Choosing operators to bound an ionization energy: 5 electrons in 4 orbitals of O=CH···H···SCH₃ with H1 1.50 Å from C2 and 1.45 Å from S

The reacting complex O=CH···H···SCH₃, with H1 1.50 Å from C2 and 1.45 Å from S, in a straight line. Bond lengths in Å: C2–O 1.19. We keep 5 electrons in 4 localized ROHF/cc-pVDZ orbitals of the doublet, and freeze the other 36. Filled in the mean field: 1 = sp(S), 2 = σ(H1–S). Half filled: 3 = sp(C2) − p(O) + p(S). Empty: 4 = σ*(C2–H1–S).

Let a_p and b_p remove an up and a down electron from orbital p, and E_pq = a_p†a_q + b_p†b_q. Then H = Σ h_pq E_pq + ½ Σ (pq|rs) (E_pq E_rs − δ_qr E_ps) is defined by these rounded integrals, with h_pq = h_qp and (pq|rs) = (qp|rs) = (rs|pq). Any others are set to zero. That can drop small repulsion integrals, apart from their mean field, which we add to h. With that and the rounding, this H is only a model of the active space. Energies are in millihartree.
h11 = −2145, h22 = −2227, h33 = −1451, h44 = −1411, h12 = −201, h13 = 44, h14 = −116, h23 = 115, h24 = 58, h34 = 185
(11|11) = 565, (11|22) = 346, (11|33) = 236, (11|44) = 343, (22|22) = 562, (22|33) = 351, (22|44) = 521, (33|33) = 425, (33|44) = 370, (44|44) = 530
(12|12) = 24, (13|13) = 23, (14|14) = 32, (23|23) = 70, (24|24) = 118, (34|34) = 67
(11|12) = 5, (11|13) = 39, (11|14) = 5, (11|23) = −79, (11|24) = 53, (11|34) = −81, (22|12) = 41, (22|13) = −34, (22|14) = 49, (22|23) = −36, (22|24) = −92, (22|34) = −35, (33|12) = 4, (33|13) = −32, (33|14) = 10, (33|23) = 63, (33|24) = −20, (33|34) = 68, (44|12) = 22, (44|13) = −26, (44|14) = 35, (44|23) = −4, (44|24) = −101, (44|34) = −15
(12|13) = −17, (12|14) = 25, (12|23) = −17, (12|24) = 4, (12|34) = −8, (13|14) = −21, (13|23) = −12, (13|24) = 12, (13|34) = −16, (14|23) = −10, (14|24) = −6, (14|34) = −7, (23|24) = −27, (23|34) = 55, (24|34) = −6

Let E₁ be the lowest energy of this finite-basis H for 5 electrons with total spin 1/2 (sector 1), and E₂ that for 4 electrons with total spin 0 (sector 2), in the same orbitals. To bound E₂ − E₁ we need both energies from both sides. ⟨H⟩ is linear in the moments γ_pq = ⟨E_pq⟩ and Γ(pq|rs) = ⟨E_pq E_rs⟩ − δ_qr γ_ps, the spin-free one- and two-electron reduced density matrices (RDMs). As H is real, we can take the state to be real, with γ_pq = γ_qp and Γ(pq|rs) = Γ(rs|pq) = Γ(qp|sr). Minimizing ⟨H⟩ over all values of the moments that meet a chosen set of necessary conditions is a semidefinite program, and gives a lower bound (the variational 2-RDM method, or bootstrap).

Our operators are the excitations E_pq, the triplet excitations M_pq = √6 b_p†a_q, the singlet pairs S_pq = b_q a_p + b_p a_q, the triplet pairs T_pq = √6 a_q a_p, the hole pairs S† and T†, and c_p = √2 a_p and c†. The square roots only clear fractions. Averaging a state over all directions of its spin leaves γ and Γ unchanged, so we always do so, for trial states too. Then γ and Γ determine the averages of our operators' products. Normal ordering gives
⟨E_pq†E_rs⟩ = δ_pr γ_qs + Γ(qp|rs)
⟨M_pq†M_rs⟩ = 3δ_pr γ_qs − Γ(qp|rs) − 2Γ(qs|rp)
⟨S_pq†S_rs⟩ = Γ(pr|qs) + Γ(ps|qr)
⟨T_pq†T_rs⟩ = Γ(pr|qs) − Γ(ps|qr)
For holes, add 2δ_pq w_rs + 2δ_rs w_pq − δ_ps w_rq − δ_rq w_ps to each Γ(pq|rs), where w = δ − γ.

The N-representability conditions that we impose are:
- Sum rules, two for the number of electrons and one for the total spin: in sector 1, Σ γ_pp = 5, Σ_r Γ(pq|rr) = 4γ_pq and Σ Γ(pq|qp) = −4, and in sector 2, Σ γ_pp = 4, Σ_r Γ(pq|rr) = 3γ_pq and Σ_r Γ(pr|rq) = 0.
- Box bounds: 0 ≤ γ_pp ≤ 2, 0 ≤ Γ(pp|qq) ≤ 4, and any other γ is within ±1 and Γ within ±2.
- ⟨A†A⟩ ≥ 0 for each single operator A above.
- The square O†O has ⟨O†O⟩ ≥ 0 for every real combination O of the operators in a chosen basis, so that their moment matrix ⟨A†B⟩ is positive semidefinite. It has a block for each type of operator, and the constant 1 counts as type E. Complete blocks give the P (S, T), Q (S†, T†) and G (E, M) conditions.

This H is small enough to diagonalize, so we do that first. To make a trial state for each sector, we take the main kets of its exact lowest state, and optimize and round their amplitudes. Each trial state, which we don't normalize, gives an upper bound. In its kets, pq creates the singlet pair a_p†b_q† + a_q†b_p†, pp creates a_p†b_p†, and a lone p creates a_p†.
ψ₁ = 200|11 22 3⟩ + 16|11 34 2⟩ − 16|11 44 3⟩ + 7|11 24 3⟩ − 6|11 33 2⟩ − 6|22 34 1⟩ − 5|11 33 4⟩ + 5|22 33 1⟩ − 3|12 44 3⟩ − 3|22 44 3⟩ + 3|24 33 1⟩ − 2|14 22 3⟩ − 2|22 33 4⟩
Its energy is U₁ ≈ −6669.533, and its correlation energy, counted from its first ket, is 18.5. The orbitals hold 2.00, 1.98, 1.00 and 0.03 electrons, each rounded separately.

ψ₂ = 200|11 22⟩ + 36|11 23⟩ − 30|13 22⟩ − 16|11 33⟩ − 13|11 44⟩ − 9|22 33⟩ − 8|11 24⟩ − 7|12 33⟩ + 7|14 22⟩ + 4|22 34⟩ − 4|22 44⟩ − 3|13 24⟩ + 3|14 23⟩ − 2|12 44⟩
Its energy is U₂ ≈ −6335.830, and its correlation energy, counted from the determinant of its most occupied natural orbitals, is 26. The orbitals hold 1.95, 1.92, 0.12 and 0.02 electrons, each rounded separately. We also solve each sector with complete blocks beforehand, and use those bounds and the exact energies to decide when to stop.

Each sector's gap is its U minus its lower bound, a gain is a rise of that bound, and the window on E₂ − E₁ is the sum of the two gaps. We use one basis for both sectors. We start with the operators that act only within orbitals {1, 3} or {2, 4}:
Complete blocks: c, c†
Block E: 1, E11, E13, E22, E24, E31, E33, E42, E44
Block M: M11, M13, M22, M24, M31, M33, M42, M44
Block S: all but S12, S14, S23 and S34
Block S†: all but S12†, S14†, S23† and S34†
Block T: T13, T24
Block T†: T13†, T24†
The bounds are then −9433 and −8961.

At each step we look for single operators or groups of up to three that would rule out either sector's minimizer, and shortlist them by cheap estimates that use the trial states. We try each candidate by solving both sectors again, and keep the one that narrows the window most per operator. Those that we show or work through are picked afterwards: the winner, the best for each sector alone, and a sample that favours the better ones. We give each with the lowest eigenvalue that its block would have at each sector's minimizer. It can gain only where that is negative. Choices are made before rounding, and ties or very near ties are broken arbitrarily. Gains, losses and computed bounds follow from the rounded gaps, so a very small gain or loss shows as zero. Moments, matrix entries, weights and other diagnostics are each rounded from unrounded values, so they can disagree in the last digits, or show as zero when small. Numbers are computed in floating point unless they are called proved. Proved bounds are rounded outwards, and their differences come from the printed numbers. By the minimizer we mean the optimal moments, taken near their analytic centre if they aren't unique.

Step 1. The gaps are 2763 and 2625. We try 23 candidates, and show 9.
The minimizer in sector 1 has Γ(13|32) = 2 (−0.01 in ψ₁; coefficient −24 in ⟨H⟩, counting every term with this moment), γ33 = 1.01, Γ(13|31) = −1.00 and Γ(23|32) = −0.99. For O = E13 − E23,
⟨O†O⟩ = [γ33 + Γ(13|31)] + [γ33 + Γ(23|32)] − 2Γ(13|32) = 0.01 + 0.02 − 4.00 = −3.97, against 0.04 in ψ₁.
add | eigenvalue in sector 1 | in sector 2 | gain in sector 1 | in sector 2
E12, E14, E21 | −8.4 | −9.0 | 856 | 986
E23 | −5.2 | −5.1 | 964 | 980
E34 | −5.3 | −4.9 | 848 | 990
E43 | −4.8 | −5.0 | 764 | 971
M12 | −15 | −16 | 646 | 545
M23 | −15 | −16 | 817 | 861
M34 | −15 | −16 | 867 | 923
S34 | −8.1 | −9.0 | 812 | 1051
S23† | −9.3 | −9.1 | 701 | 550
We keep E23.

The dual solution is a certificate: it writes ⟨H⟩ as the bound plus nonnegative terms, such as weighted squares. A term's slack is its value in ψ, so the slacks add up to the gap and show where the bound, or ψ, falls short. In a tight certificate, an operator's square can therefore have a large weight only if the operator nearly annihilates ψ. A certificate's split into squares isn't unique, so squares that we quote in different places can come from different splits.

Step 2. The gaps are 1799 and 1645. We try 18 candidates, and show 6.
Sector 1. Slack in each block or other part of the certificate, leaving out any that rounds to zero: box bounds 1726, single operators 2, E 18, M 18, S 1, S† 3, c 30, c† 1.
Sector 2. Terms with most slack, taking at most one from each block: 166(2 + Γ(33|34)) has 332; 92(2 − Γ(11|34)) has 187; 82(2 − Γ(13|41)) has 164.
The minimizer in sector 1 has Γ(33|34) = −2 (−0.01 in ψ₁; coefficient 136 in ⟨H⟩) and Γ(11|34) = 2 (−0.01 in ψ₁; coefficient −162 in ⟨H⟩). For A = E34, B = E33 and C = E11,
⟨A†A⟩ = γ44 + Γ(34|43) = 0
⟨A†B⟩ = γ34 + Γ(33|34) = −2.37, ⟨B†B⟩ = γ33 + Γ(33|33) = 1.15
⟨A†C⟩ = Γ(11|34) = 2, ⟨B†C⟩ = Γ(11|33) = 2.02, ⟨C†C⟩ = γ11 + Γ(11|11) = 3.90
So O = A + 0.8B − 0.5C has ⟨O†O⟩ = −5.7, against 0.06 in ψ₁.
add | eigenvalue 1 | eigenvalue 2 | gain 1 | gain 2
E14 | −5.4 | −5.0 | 466 | 484
E14, E34, E43 | −8.3 | −6.4 | 1390 | 1314
E34 | −5.3 | −4.8 | 891 | 896
M43 | −13 | −12 | 761 | 727
S34 | −7.7 | −6.7 | 757 | 788
S14† | −8.9 | −8.5 | 400 | 551
We keep E34. Since E34 takes an electron from the nearly empty σ*(C2–H1–S), it nearly annihilates ψ₂, and its square averages to only 0.015 there. The new certificate in sector 2 has E34 in the square of E34 + 0.57 E23 − 0.08 E13 + 0.78 + …, with weight 213, and its cross terms with E34 supply all of the coefficient −32 of Γ(13|43) in ⟨H⟩.

Step 3. The gaps are 908 and 749. We try 18 candidates, and show 8.
The minimizer in sector 1 has Γ(12|22) = −2 (0.00 in ψ₁; coefficient 82 in ⟨H⟩), γ11 = 1.97, γ12 = 0.05, γ22 = 1.93, Γ(11|22) = 3.82, Γ(12|21) = −1.93 and Γ(22|22) = 1.89. For O = M21 − M22,
⟨O†O⟩ = [3γ11 − 2Γ(11|22) − Γ(12|21)] + [3γ22 − 3Γ(22|22)] − 2[3γ12 − 3Γ(12|22)] = 0.20 + 0.12 − 12.30 = −11.98, against 0.1 in ψ₁.
add | eigenvalue 1 | eigenvalue 2 | gain 1 | gain 2
E12, E14, E21 | −8.5 | −7.1 | 874 | 717
E14 | −5.6 | −4.7 | 483 | 406
E41 | −4.7 | −4.1 | 427 | 338
M14 | −13 | −11 | 422 | 310
M21 | −13 | −12 | 430 | 384
M23 | −5.7 | −3.9 | 143 | 77
S12 | −6.6 | −5.7 | 181 | 195
S12† | −7.9 | −6.8 | 268 | 260
We keep E14, which moves an electron from σ*(C2–H1–S) to sp(S). Since E14 puts an electron into the nearly full sp(S), it nearly annihilates ψ₁, and its square averages to only 0.0013 there. The new certificate in sector 1 has E14 in the square of E14 + 0.36 E22 + 0.23 E44 − 0.58 + …, with weight 108, and its cross terms with E14 supply 78 of the coefficient 98 of Γ(14|22) in ⟨H⟩.

Step 4. The gaps are 425 and 343. We try 17 candidates, and show 6.
Sector 2. The off-diagonal moments that lower the minimizer's energy most, relative to ψ₂, are Γ(12|22) = −1.84 (0.05 in ψ₂; coefficient 82 in ⟨H⟩), Γ(12|44) = −1.77 (0.01 in ψ₂; coefficient 44 in ⟨H⟩) and Γ(12|13) = 2 (0.02 in ψ₂; coefficient −34 in ⟨H⟩).
The minimizer in sector 1 has Γ(12|22) = −2 (0.00 in ψ₁; coefficient 82 in ⟨H⟩), γ11 = 1.95, γ12 = 0.06, γ22 = 1.91, Γ(11|22) = 3.79, Γ(12|21) = −1.91 and Γ(22|22) = 1.85. For O = S12† + S22†,
⟨O†O⟩ = [2 − γ11 − γ22 + Γ(11|22) + Γ(12|21)] + [4 − 4γ22 + 2Γ(22|22)] + 2[2Γ(12|22) − 2γ12] = 0.02 + 0.06 − 8.24 = −8.16, against 0.02 in ψ₁.
add | eigenvalue 1 | eigenvalue 2 | gain 1 | gain 2
E12 | −5.5 | −4.6 | 385 | 292
E21 | −5.4 | −4.4 | 376 | 285
M32 | −3.9 | −0.88 | 95 | 15
S23 | −2.7 | −3.5 | 95 | 129
S12† | −6.4 | −5.3 | 232 | 142
S14† | −4.4 | −4.3 | 82 | 74
We keep E12, which moves an electron from σ(H1–S) to sp(S).

Step 5. The gaps are 40.0 and 50.7. We try 25 candidates, and show 10.
The minimizer in sector 2 has Γ(14|22) = −0.14 (0.12 in ψ₂; coefficient 98 in ⟨H⟩) and Γ(12|24) = −0.19 (−0.05 in ψ₂; coefficient 8 in ⟨H⟩). For A = S24, B = S13 and C = S12,
⟨A†A⟩ = Γ(22|44) + Γ(24|42) = 0.01
⟨A†B⟩ = Γ(12|34) + Γ(14|32) = 0.04, ⟨B†B⟩ = Γ(11|33) + Γ(13|31) = 0.29
⟨A†C⟩ = Γ(12|24) + Γ(14|22) = −0.33, ⟨B†C⟩ = Γ(11|23) + Γ(12|31) = 0.25, ⟨C†C⟩ = Γ(11|22) + Γ(12|21) = 1.76
So O = A − 0.3B + 0.2C has ⟨O†O⟩ = −0.080, against 0.092 in ψ₂.
add | eigenvalue 1 | eigenvalue 2 | gain 1 | gain 2
E32 | −0.26 | −0.31 | 20.3 | 29.4
E41 | −0.031 | −0.12 | 2.7 | 10.0
E43 | −0.17 | −0.23 | 15.5 | 15.7
M21 | −0.28 | −0.36 | 2.6 | 8.1
M32 | −0.45 | −0.58 | 10.5 | 13.5
M43 | −0.067 | −0.37 | 2.7 | 5.6
S12 | −0.031 | −0.16 | 1.2 | 5.1
S23, S34 | −0.30 | −0.53 | 16.5 | 30.9
S14† | −0.093 | −0.060 | 3.9 | 3.2
T12†, T23† | −0.18 | −0.16 | 5.6 | 7.8
We keep E32.

Step 6. The gaps are 19.69 and 21.26. We try 24 candidates, and show 6.
The minimizer in sector 2 has Γ(13|34) = 0.19 (−0.02 in ψ₂; coefficient −32 in ⟨H⟩), Γ(13|14) = 0.23 (0.04 in ψ₂; coefficient −42 in ⟨H⟩), Γ(11|11) = 1.83, Γ(11|13) = −0.29, Γ(11|33) = 0.19, Γ(13|31) = −0.02, Γ(14|33) = 0.00, Γ(33|44) = 0.05 and Γ(34|43) = −0.02. For O = S34 − 0.8 S13 − 0.2 S11,
⟨O†O⟩ = [Γ(33|44) + Γ(34|43)] + 0.64[Γ(11|33) + Γ(13|31)] + 0.08Γ(11|11) − 1.6[Γ(13|34) + Γ(14|33)] − 0.8Γ(13|14) + 0.64Γ(11|13) = 0.03 + 0.11 + 0.15 − 0.30 − 0.18 − 0.19 = −0.38, against 0.080 in ψ₂.
add | eigenvalue 1 | eigenvalue 2 | gain 1 | gain 2
E21 | −0.15 | −0.25 | 4.53 | 8.86
E43 | −0.10 | −0.18 | 7.95 | 5.37
S34 | −0.031 | −0.25 | 1.65 | 5.40
S34† | −0.11 | −0.17 | 4.83 | 4.79
T23, T34 | −0.0059 | −0.17 | 0.02 | 5.73
T12†, T14†, T34† | −0.15 | −0.19 | 4.08 | 5.74
We keep E21, which moves an electron from sp(S) to σ(H1–S). The new certificate in sector 2 has E21 in the square of E12 − 0.95 E11 + 0.84 E23 − 0.7 E21 + …, with weight 48.

Step 7. The gaps are 15.16 and 12.40. We try 24 candidates, and show 7.
The minimizer in sector 1 has Γ(23|34) = −0.24 (−0.12 in ψ₁; coefficient 110 in ⟨H⟩), Γ(23|32) = −1.001 (−0.981 in ψ₁; coefficient 70 in ⟨H⟩), γ33 = 1.008 and Γ(34|43) = 0.01. For O = E23 + 0.2 E43,
⟨O†O⟩ = [γ33 + Γ(23|32)] + 0.04[γ33 + Γ(34|43)] + 0.4Γ(23|34) = 0.007 + 0.041 − 0.096 = −0.048, against 0.012 in ψ₁.
add | eigenvalue 1 | eigenvalue 2 | gain 1 | gain 2
E41 | −0.014 | −0.025 | 1.89 | 2.73
E43 | −0.074 | −0.044 | 7.21 | 2.34
M32, M41, M43 | −0.028 | −0.19 | 1.62 | 3.12
M34 | −0.037 | −0.022 | 0.57 | 0.15
S12† | −0.029 | −0.034 | 0.44 | 0.41
S34† | −0.082 | −0.065 | 3.89 | 2.90
T23† | −0.0060 | −0.012 | 0.25 | 0.19
We keep E43.

Step 8. The gaps are 7.95 and 10.06. We try 19 candidates, and show 6.
Sector 1. Slack by part: E 6.1, M 0.9, S 0.3, S† 0.6, c† 0.1.
Sector 1. Terms with most slack: the square of E14 + 0.65 E23 − 0.63 E11 + 1.41 + … with weight 123 has 2.3; the square of M24 + 0.29 M11 + 0.24 M44 + 0.17 M22 + … with weight 42 has 0.6; the square of S11† + 0.44 S22† + 0.22 S24† + 0.18 S33† + … with weight 83 has 0.5.
The minimizer in sector 2 has Γ(23|33) = −0.052 (−0.035 in ψ₂; coefficient 126 in ⟨H⟩) and Γ(22|33) = 0.171 (0.152 in ψ₂). For A = M23, B = M24 and C = M33,
⟨A†A⟩ = 3γ33 − 2Γ(22|33) − Γ(23|32) = 0.056
⟨A†B⟩ = 3γ34 − 2Γ(22|34) − Γ(23|42) = −0.023, ⟨B†B⟩ = 3γ44 − 2Γ(22|44) − Γ(24|42) = 0.06
⟨A†C⟩ = −3Γ(23|33) = 0.156, ⟨B†C⟩ = −2Γ(23|34) − Γ(24|33) = 0.05, ⟨C†C⟩ = 3γ33 − 3Γ(33|33) = 0.33
So O = A + 0.5B − 0.5C has ⟨O†O⟩ = −0.051, against 0.015 in ψ₂.
add | eigenvalue 1 | eigenvalue 2 | gain 1 | gain 2
M21 | −0.021 | −0.026 | 0.43 | 0.29
M23 | −0.010 | −0.053 | 0.11 | 1.17
S12 | −0.0072 | −0.045 | 0.16 | 1.23
S14† | −0.0028 | −0.00073 | 0.09 | 0.02
S34† | −0.061 | −0.052 | 2.78 | 2.51
T14† | −0.016 | −0.0025 | 0.32 | 0.03
We keep S34†.

Step 9. The gaps are 5.17 and 7.55. We try 19 candidates, and show 8.
Sector 1. Slack by part: E 3.4, M 0.8, S 0.2, S† 0.7, c† 0.1.
The minimizer in sector 2 has Γ(23|42) = 0.006 (−0.003 in ψ₂; coefficient −54 in ⟨H⟩) and Γ(13|32) = −0.114 (−0.101 in ψ₂; coefficient −24 in ⟨H⟩). For A = T24, B = T23 and C = T13,
⟨A†A⟩ = Γ(22|44) − Γ(24|42) = 0.0113
⟨A†B⟩ = Γ(22|34) − Γ(23|42) = −0.0415, ⟨B†B⟩ = Γ(22|33) − Γ(23|32) = 0.156
⟨A†C⟩ = Γ(12|34) − Γ(14|32) = −0.027, ⟨B†C⟩ = Γ(12|33) − Γ(13|32) = 0.172, ⟨C†C⟩ = Γ(11|33) − Γ(13|31) = 0.24
So O = A + 0.6B − 0.3C has ⟨O†O⟩ = −0.0065, against 0.00090 in ψ₂.
add | eigenvalue 1 | eigenvalue 2 | gain 1 | gain 2
E41 | −0.0052 | −0.011 | 0.84 | 1.23
M12 | −0.027 | −0.0070 | 0.28 | 0.02
M23 | −0.011 | −0.057 | 0.13 | 1.30
M32 | −0.0077 | −0.015 | 0.28 | 0.11
S14 | −0.000003 | −0.0095 | 0.00 | 0.35
S12† | −0.052 | −0.016 | 0.26 | 0.20
T23 | 0.016 | −0.0050 | 0.00 | 0.14
T23† | −0.0058 | −0.012 | 0.25 | 0.27
We keep E41, which moves an electron from sp(S) to σ*(C2–H1–S).

Step 10. The gaps are 4.33 and 6.32. We try 21 candidates, and show 8.
Sector 1. Terms with most slack: the square of E23 + 0.95 E34 − 0.72 E11 + 2.27 + … with weight 195 has 1.9; the square of M24 − 0.14 M11 − 0.1 M42 − 0.07 M33 + … with weight 75 has 0.6.
The minimizer in sector 2 has γ33 = 0.134 (0.119 in ψ₂) and γ12 = 0.068 (0.059 in ψ₂; coefficient −402 in ⟨H⟩). For A = T13† and B = T23†,
⟨A†A⟩ = 6 − 3γ11 − 3γ33 + Γ(11|33) − Γ(13|31) = 0.005
⟨A†B⟩ = −3γ12 + Γ(12|33) − Γ(13|32) = −0.034, ⟨B†B⟩ = 6 − 3γ22 − 3γ33 + Γ(22|33) − Γ(23|32) = 0.055
So O = A + 0.5B has ⟨O†O⟩ = −0.015, against 0.0071 in ψ₂.
add | eigenvalue 1 | eigenvalue 2 | gain 1 | gain 2
M12 | −0.023 | −0.000025 | 0.28 | 0.00
M23 | −0.0072 | −0.042 | 0.11 | 0.82
S12 | −0.0020 | −0.0089 | 0.04 | 0.21
S23, S34 | −0.0042 | −0.036 | 0.06 | 2.42
S14†, S23† | −0.013 | −0.018 | 0.65 | 0.80
S23† | −0.013 | −0.011 | 0.35 | 0.29
T14† | −0.012 | −0.0083 | 0.35 | 0.51
T23† | −0.0065 | −0.013 | 0.34 | 0.39
We keep S23 and S34. The new certificate in sector 2 has S23 in the square of S34 + 0.78 S33 + 0.63 S24 + 0.61 S23 + …, with weight 65, and its cross terms with S23 supply all of the coefficient 126 of Γ(23|33) in ⟨H⟩.

Step 11. The gaps are 4.27 and 3.90. We try 20 candidates, and show 8.
Sector 2. Slack by part: E 2.61, S 0.80, S† 0.49.
The minimizer in sector 2 has γ33 = 0.129 (0.119 in ψ₂) and Γ(13|32) = −0.108 (−0.101 in ψ₂; coefficient −24 in ⟨H⟩). For A = S13†, B = S23† and C = S14†,
⟨A†A⟩ = 2 − γ11 − γ33 + Γ(11|33) + Γ(13|31) = 0.0960
⟨A†B⟩ = −γ12 + Γ(12|33) + Γ(13|32) = −0.1114, ⟨B†B⟩ = 2 − γ22 − γ33 + Γ(22|33) + Γ(23|32) = 0.1268
⟨A†C⟩ = −γ34 + Γ(11|34) + Γ(13|41) = −0.010, ⟨B†C⟩ = Γ(12|43) + Γ(13|42) = 0.022, ⟨C†C⟩ = 2 − γ11 − γ44 + Γ(11|44) + Γ(14|41) = 0.06
So O = A + 0.9B − 0.2C has ⟨O†O⟩ = −0.0033, against 0.012 in ψ₂.
add | eigenvalue 1 | eigenvalue 2 | gain 1 | gain 2
M12 | −0.020 | −0.020 | 0.28 | 0.19
M23 | −0.0062 | −0.010 | 0.10 | 0.20
S12 | −0.0020 | −0.012 | 0.04 | 0.32
S14 | −0.0013 | −0.013 | 0.00 | 0.53
S12†, S14†, S23† | −0.052 | −0.013 | 1.07 | 1.14
S14†, S23† | −0.010 | −0.010 | 0.78 | 0.25
T14 | 0.010 | −0.010 | 0.00 | 0.21
T23† | −0.0068 | −0.010 | 0.41 | 0.21
We keep S12†, S14† and S23†. The operator S23† + 1.3 S13† puts an electron into the combination of orbitals φ2 + 1.3φ1 (where φ_p is orbital p), which already holds 1.99 electrons. So its square averages to only 0.021 in ψ₂, against 0.13 for S23† alone. The new certificate in sector 2 has S23† in the square of S14† − 0.94 S23† + 0.58 S24† − 0.43 S13† + 0.39 S22† + …, with weight 47, and its cross terms with S23† supply −70 of the coefficient −72 of Γ(22|23) in ⟨H⟩.

Step 12. The gaps are 3.20 and 2.760. We try 19 candidates, and show 7.
Sector 1. Terms with most slack: the square of S23† − 0.64 S14† + 0.32 S33† + 0.26 S24† + … with weight 154 has 0.7; the square of M24 − 0.49 M13 + 0.3 M44 − 0.16 M22 + … with weight 77 has 0.6; the square of E34 + 0.87 E12 − 0.79 E11 + 1.05 + … with weight 86 has 0.5.
The minimizer in sector 2 has γ14 = 0.064 (0.069 in ψ₂; coefficient −232 in ⟨H⟩) and Γ(11|13) = −0.257 (−0.250 in ψ₂; coefficient 78 in ⟨H⟩). For A = M14, B = M13, C = M11 and D = M22,
⟨A†A⟩ = 3γ44 − 2Γ(11|44) − Γ(14|41) = 0.012
⟨A†B⟩ = 3γ34 − 2Γ(11|34) − Γ(13|41) = 0.0017, ⟨B†B⟩ = 3γ33 − 2Γ(11|33) − Γ(13|31) = 0.035
⟨A†C⟩ = 3γ14 − 3Γ(11|14) = −0.036, ⟨B†C⟩ = 3γ13 − 3Γ(11|13) = 0.047, ⟨C†C⟩ = 3γ11 − 3Γ(11|11) = 0.144
⟨A†D⟩ = −2Γ(12|24) − Γ(14|22) = −0.014, ⟨B†D⟩ = −2Γ(12|23) − Γ(13|22) = 0.036, ⟨C†D⟩ = −Γ(11|22) − 2Γ(12|21) = 0.000, ⟨D†D⟩ = 3γ22 − 3Γ(22|22) = 0.19
So O = A − 0.7B + 0.5C + 0.2D has ⟨O†O⟩ = −0.014, against 0.0080 in ψ₂.
add | eigenvalue 1 | eigenvalue 2 | gain 1 | gain 2
M14 | −0.010 | −0.017 | 0.25 | 0.466
M23 | −0.0037 | −0.016 | 0.19 | 0.477
M43 | −0.00051 | −0.00010 | 0.03 | 0.000
S12 | −0.0011 | −0.010 | 0.02 | 0.431
S12, S14 | −0.0024 | −0.010 | 0.05 | 0.525
T12† | −0.0051 | 0.0006 | 0.21 | 0.000
T14† | −0.0050 | −0.0026 | 0.16 | 0.072
We keep M14, which moves an electron from σ*(C2–H1–S) to sp(S) and flips its spin.

Step 13. The gaps are 2.953 and 2.294. We try 19 candidates, and show 9.
Sector 1. Slack by part: single operators 0.03, E 0.86, M 0.62, S 0.36, S† 1.08.
Sector 2. Terms with most slack: the square of E24 + 0.64 E11 − 0.62 E12 − 0.82 + … with weight 171 has 0.6; the square of S24 + 0.66 S33 + 0.57 S23 + 0.55 S34 + … with weight 79 has 0.37.
The minimizer in sector 1 has Γ(11|44) = 0.052 (0.048 in ψ₁) and Γ(14|14) = −0.051 (−0.029 in ψ₁; coefficient 32 in ⟨H⟩). For A = M14, B = M33, C = M41 and D = M42,
⟨A†A⟩ = 3γ44 − 2Γ(11|44) − Γ(14|41) = 0.0063
⟨A†B⟩ = −2Γ(13|34) − Γ(14|33) = −0.099, ⟨B†B⟩ = 3γ33 − 3Γ(33|33) = 2.99
⟨A†C⟩ = −3Γ(14|14) = 0.152, ⟨B†C⟩ = −2Γ(13|34) − Γ(14|33) = −0.10, ⟨C†C⟩ = 3γ11 − 2Γ(11|44) − Γ(14|41) = 5.91
⟨A†D⟩ = −3Γ(14|24) = −0.116, ⟨B†D⟩ = −2Γ(23|34) − Γ(24|33) = 0.24, ⟨C†D⟩ = 3γ12 − 2Γ(12|44) − Γ(14|42) = 0.00, ⟨D†D⟩ = 3γ22 − 2Γ(22|44) − Γ(24|42) = 5.91
So O = A + 0.03B − 0.03C + 0.02D has ⟨O†O⟩ = −0.0026, against 0.0027 in ψ₁.
add | eigenvalue 1 | eigenvalue 2 | gain 1 | gain 2
M12 | −0.0021 | −0.0011 | 0.050 | 0.015
M23 | −0.0034 | −0.0088 | 0.182 | 0.219
M23, M32, M41 | −0.0087 | −0.011 | 0.793 | 0.314
M32 | −0.0028 | −0.0018 | 0.202 | 0.038
M41 | −0.0049 | −0.0022 | 0.281 | 0.042
M43 | −0.0012 | −0.00029 | 0.060 | 0.007
S12 | −0.0019 | −0.012 | 0.040 | 0.456
T12† | −0.00082 | 0.0048 | 0.042 | 0.000
T23† | −0.0012 | −0.000004 | 0.030 | 0.000
We keep S12, which takes a singlet pair from sp(S) and σ(H1–S).

Step 14. The gaps are 2.913 and 1.838. We try 15 candidates, and show 7.
Sector 2. Slack by part: E 0.69, M 0.23, S 0.54, S† 0.38.
The minimizer in sector 2 has γ33 = 0.1208 (0.1190 in ψ₂) and Γ(11|33) = 0.1797 (0.1831 in ψ₂). For A = T13†, B = T14† and C = T24†,
⟨A†A⟩ = 6 − 3γ11 − 3γ33 + Γ(11|33) − Γ(13|31) = 0.0096
⟨A†B⟩ = −3γ34 + Γ(11|34) − Γ(13|41) = 0.0338, ⟨B†B⟩ = 6 − 3γ11 − 3γ44 + Γ(11|44) − Γ(14|41) = 0.145
⟨A†C⟩ = Γ(12|34) − Γ(14|32) = −0.023, ⟨B†C⟩ = −3γ12 + Γ(12|44) − Γ(14|42) = −0.163, ⟨C†C⟩ = 6 − 3γ22 − 3γ44 + Γ(22|44) − Γ(24|42) = 0.206
So O = A − 0.7B − 0.4C has ⟨O†O⟩ = −0.0066, against 0.00035 in ψ₂.
add | eigenvalue 1 | eigenvalue 2 | gain 1 | gain 2
M23, M32, M41 | −0.0082 | −0.0094 | 0.757 | 0.238
M32, M41, M43 | −0.0074 | −0.0024 | 0.614 | 0.074
M34 | −0.00087 | −0.00059 | 0.044 | 0.017
M41 | −0.0046 | −0.0021 | 0.265 | 0.072
M43 | −0.0012 | −0.0011 | 0.067 | 0.024
S14 | −0.00010 | −0.0015 | 0.004 | 0.029
T14† | −0.0021 | −0.0040 | 0.083 | 0.169
We keep M41, which moves an electron from sp(S) to σ*(C2–H1–S) and flips its spin.

Step 15. The gaps are 2.648 and 1.766. We try 13 candidates, and show 9.
The minimizer in sector 1 has this moment matrix. For A = M12 and B = M22,
⟨A†A⟩ = 3γ22 − 2Γ(11|22) − Γ(12|21) = 0.009
⟨A†B⟩ = −3Γ(12|22) = −0.0154, ⟨B†B⟩ = 3γ22 − 3Γ(22|22) = 0.013
So O = A + 0.9B has ⟨O†O⟩ = −0.0082, against 0.0093 in ψ₁.
add | eigenvalue 1 | eigenvalue 2 | gain 1 | gain 2
M12 | −0.0045 | −0.00023 | 0.081 | 0.004
M21 | −0.000078 | −0.00021 | 0.004 | 0.009
M23 | −0.0043 | −0.0055 | 0.259 | 0.125
M23, M32 | −0.0074 | −0.0063 | 0.492 | 0.166
M32 | −0.0038 | −0.000070 | 0.285 | 0.001
M43 | −0.0011 | −0.000036 | 0.071 | 0.000
T23 | 0.015 | −0.0039 | 0.000 | 0.161
T14† | −0.0039 | −0.0039 | 0.139 | 0.161
T23† | −0.0010 | 0.0034 | 0.012 | 0.000
We keep M23. The new certificate in sector 1 has M23 in the square of M24 − 0.4 M13 + 0.24 M44 − 0.23 M23 − 0.11 M22 + …, with weight 116, and its cross terms with M23 supply −18 of the coefficient −72 of Γ(22|23) in ⟨H⟩.

Step 16. The gaps are 2.389 and 1.641. We try 12 candidates, and show 8.
The minimizer in sector 1 has Γ(24|24) = −0.185 (−0.157 in ψ₁; coefficient 118 in ⟨H⟩). For A = M24, B = M42, C = M33 and D = M32,
⟨A†A⟩ = 3γ44 − 2Γ(22|44) − Γ(24|42) = 0.07104
⟨A†B⟩ = −3Γ(24|24) = 0.5553, ⟨B†B⟩ = 3γ22 − 2Γ(22|44) − Γ(24|42) = 5.909
⟨A†C⟩ = −2Γ(23|34) − Γ(24|33) = 0.2456, ⟨B†C⟩ = −2Γ(23|34) − Γ(24|33) = 0.246, ⟨C†C⟩ = 3γ33 − 3Γ(33|33) = 2.99
⟨A†D⟩ = −3Γ(23|24) = −0.095, ⟨B†D⟩ = −2Γ(22|34) − Γ(23|42) = 0.05, ⟨C†D⟩ = 3γ23 − 3Γ(23|33) = 0.01, ⟨D†D⟩ = 3γ22 − 2Γ(22|33) − Γ(23|32) = 2.95
So O = A − 0.09B − 0.07C + 0.03D has ⟨O†O⟩ = −0.0010, against 0.0031 in ψ₁.
add | eigenvalue 1 | eigenvalue 2 | gain 1 | gain 2
M12 | −0.0028 | −0.00060 | 0.078 | 0.030
M21 | −0.000015 | −0.0015 | 0.002 | 0.061
M32 | −0.0033 | −0.0025 | 0.233 | 0.041
M34 | −0.0020 | −0.00021 | 0.071 | 0.008
M34, M43 | −0.0023 | −0.0057 | 0.104 | 0.066
S14 | −0.00044 | −0.0020 | 0.007 | 0.099
T14† | −0.0020 | −0.0032 | 0.046 | 0.123
T23† | −0.0014 | 0.0027 | 0.037 | 0.000
We keep M32.

With 19 operators added, the gaps are 2.156 and 1.600. We stop here, because little is left to gain in this way. Complete blocks would leave 1.866 and 0.972. This is what each of the earlier choices is now worth:
operators | loss in sector 1 if removed | in sector 2
E23 | 0.236 | 1.051
E34 | 0.674 | 0.452
E14 | 0.312 | 1.099
E12 | 0.411 | 0.434
E32 | 0.528 | 0.392
E21 | 0.276 | 0.243
E43 | 0.384 | 0.398
S34† | 1.06 | 0.710
E41 | 0.174 | 0.144
S23, S34 | 0.167 | 1.235
S12†, S14†, S23† | 1.36 | 0.964
M14 | 0.732 | 0.176
S12 | 0.004 | 0.380
M41 | 0.438 | 0.060
M23 | 0.207 | 0.165

The sum-of-squares certificate for the conditions that we chose, rounded to rational numbers and verified in exact arithmetic, proves E₁ ≥ −6671.690. These are some of its main squares:
weight | operator | slack
157 | S14† − 0.75 S23† − 0.22 S13† − 0.11 S34† + … | 0.15
143 | E24 + 0.65 E13 + 0.52 E11 − 1.21 + … | 0.25
133 | M24 − 0.34 M13 + 0.21 M44 + 0.2 M14 + … | 0.45
108 | E22 + 0.87 E44 + 0.58 E12 − 2.2 + … | 0.06
The operator S13† + 0.3 S23† puts an electron into the combination of orbitals φ1 + 0.3φ2, which already holds 2.00 electrons. So its square averages to only 0.00022 in ψ₁, against 0.0020 for S13† alone.

The sum-of-squares certificate for the conditions that we chose, rounded to rational numbers and verified in exact arithmetic, proves E₂ ≥ −6337.431. These are some of its main squares:
weight | operator | slack
205 | S24 + 0.28 S33 + 0.27 S23 + 0.21 S13 + … | 0.26
143 | E24 + 0.59 E11 − 0.57 E12 − 0.77 + … | 0.35
124 | S14† − 0.51 S23† + 0.51 S24† − 0.37 S13† + … | 0.05
54 | S22† − 0.47 S13† + 0.29 S23† + 0.29 S12† + … | 0.14
The operator S14† + 0.8 S24† puts an electron into the combination of orbitals φ1 + 0.8φ2, which already holds 1.99 electrons. So its square averages to only 0.0061 in ψ₂, against 0.054 for S14† alone.

With the trial states, we have proved −6671.690 ≤ E₁ ≤ −6669.533 and −6337.431 ≤ E₂ ≤ −6335.830, and so 332.102 ≤ E₂ − E₁ ≤ 335.860. In particular, sector 1 is the lower. This holds for this rounded H, and is not a bound for the real molecule. Our earlier diagonalization gave E₂ − E₁ ≈ 333.432.